Certifying the spin gap of an acyclic C₁₂H₁₄ non-Kekulé diradical in the Hubbard model

The molecule is C₁₂H₁₄, with the SMILES [CH2]C([CH2])=CC(C=C)=CC=CC=C. Its 12 carbons, numbered in that order, have one π orbital each, and the 11 bonds are 1–2–3, 4–5–6–7, 8–9–10–11–12, 2–4 and 5–8. The Hamiltonian is H = −t Σ hᵢⱼ + U Σ nᵢ↑nᵢ↓, where hᵢⱼ = Σσ (c†ᵢσ cⱼσ + h.c.) hops along a bond. Here t = 1 and U = 2, so energies are in units of t.

For 12 π electrons in this finite lattice model, E(S) is the lowest energy with total spin S. Which spin lies lowest, and by how much?

Bounds are rounded outwards (lower ones down, upper ones up). Gaps and ratios come from the rounded numbers.

The Hückel levels are ±2.112, ±1.732, ±1.496, ±1, ±0.548 and 0 (twice), so 12 free electrons leave an open shell, with two in the two orbitals at 0. That level is spanned by |1⟩ − |3⟩ and |1⟩ − |4⟩ + |8⟩ − |10⟩ + |12⟩. Atoms 1, 3, 4, 6, 8, 10 and 12 form one sublattice, against five in the other, so Lieb's theorem gives S = 1, but not the size of the gap. The table has the first four of the seven possible spins.

S | multiplets | free electrons | E(S) ≤ (Lanczos vector)
0 | 226,512 | −13.78 | −9.034
1 | 382,239 | −13.78 | −9.138
2 | 196,625 | −12.68 | −8.418
3 | 44,044 | −10.68 | −7.107

The trial states suggest Δ = E(0) − E(1) ≈ 0.104, but a positive lower bound on Δ needs a lower bound on E(0) above −9.138. We minimize ⟨H⟩ over moments for which ⟨A†B⟩ is a positive semidefinite matrix, and verify the dual solution in interval arithmetic. The sector enters as ⟨A†Z⟩ = 0 for Z = Σnᵢ − 12 and the total Sᶻ − S and S⁺, which annihilate a multiplet's top state. Moments are averaged over particle–hole conjugation and the symmetry (1↔3). Rung 0 draws A and B from 1, cᵢσ, nᵢ, nᵢ↑nᵢ↓, cᵢ↑cᵢ↓ and the spins Sᵢ, and each later rung adds a family, all together with adjoints, spin-rotated images and i ↔ j.

rung | added | moments | seconds | E(0) ≥ | E(1) ≥ | Δ ≥ | Δ ≤
0 | – | 265 and 469 | 0.4 | −13.777 | −13.777 | −4.639 | 4.743
1 | nᵢ↓cᵢ↑ on the 12 atoms | 346 and 636 | 0.7 | −9.822 | −9.604 | −0.684 | 0.570
2 | Sᶻᵢcⱼ↑ + S⁻ᵢcⱼ↓ on the 11 bonds | 609 and 1194 | 2.4 | −9.411 | −9.330 | −0.273 | 0.296
3 | Sᶻᵢcₖ↑ + S⁻ᵢcₖ↓ on the 12 pairs i, k two bonds apart | 1063 and 2153 | 9.9 | −9.290 | −9.255 | −0.152 | 0.221
4 | c†ⱼ↓cᵢ↑cᵢ↓ on the 11 bonds | 1608 and 3293 | 23 | −9.284 | −9.248 | −0.146 | 0.214
5 | c†ᵢσ cⱼσ′ and cᵢσ cⱼσ′ on the 11 bonds | 1888 and 3950 | 40 | −9.261 | −9.230 | −0.123 | 0.196

No rung proves Δ > 0: the last leaves 0.227 between the bounds on E(0), which is 2.2 times the expected gap. The differences of each rung's two lower bounds, −0.218, −0.081, −0.035, −0.036 and −0.031 from rung 1 on, are only estimates, and rungs 1, 2, 3, 4 and 5 have the sign opposite to the trial states'.

Fixing Sᶻ = 0 alone could never prove this order, since the triplet has such a component too. At rung 3 the bound with no condition on the spin is −9.301, against −9.290 for S = 0.

Some uncertified moments at rung 5, beside the symmetry-averaged trial states', are:

moment | S = 0, optimum | S = 0, trial | S = 1, optimum | S = 1, trial
⟨Sᶻ₁⟩ | 0.000 | 0.000 | 0.322 | 0.326
⟨Sᶻ₂⟩ | 0.000 | 0.000 | −0.071 | −0.080
⟨Sᶻ₄⟩ | 0.000 | 0.000 | 0.158 | 0.173
⟨Sᶻ₅⟩ | 0.000 | 0.000 | −0.040 | −0.060
⟨Sᶻ₆⟩ | 0.000 | 0.000 | 0.017 | 0.023
⟨Sᶻ₇⟩ | 0.000 | 0.000 | −0.021 | −0.043
⟨Sᶻ₈⟩ | 0.000 | 0.000 | 0.127 | 0.154
⟨Sᶻ₉⟩ | 0.000 | 0.000 | −0.042 | −0.062
⟨h₁₂⟩ | 1.128 | 1.210 | 1.132 | 1.150
⟨h₂₄⟩ | 0.935 | 0.718 | 0.927 | 0.893
⟨h₄₅⟩ | 1.209 | 1.389 | 1.175 | 1.207
⟨h₅₆⟩ | 0.812 | 0.796 | 0.814 | 0.783
⟨h₅₈⟩ | 1.032 | 0.836 | 1.057 | 1.050
⟨h₆₇⟩ | 1.623 | 1.637 | 1.618 | 1.646
⟨h₈₉⟩ | 1.224 | 1.341 | 1.189 | 1.181
⟨h₉,₁₀⟩ | 1.216 | 1.103 | 1.245 | 1.265
electrons per orbital at −1.000 | 1.907 | 1.902 | 1.904 | 1.904
electrons per orbital at −0.548 | 1.838 | 1.824 | 1.809 | 1.840
electrons per orbital at 0.000 | 1.000 | 1.000 | 1.000 | 1.000
electrons per orbital at 0.548 | 0.162 | 0.176 | 0.191 | 0.160

For other values of U the first rungs give these lower bounds on Δ.

U | E(1) ≤ | E(0) ≤ | difference | rung 1 | rung 2 | rung 3
1 | −11.219 | −11.143 | 0.076 | −0.336 | −0.130 | −0.073
4 | −6.267 | −6.166 | 0.101 | −1.116 | −0.447 | −0.230
8 | −3.592 | −3.526 | 0.066 | −1.133 | −0.422 | −0.175
16 | −1.873 | −1.837 | 0.036 | −0.754 | −0.255 | −0.079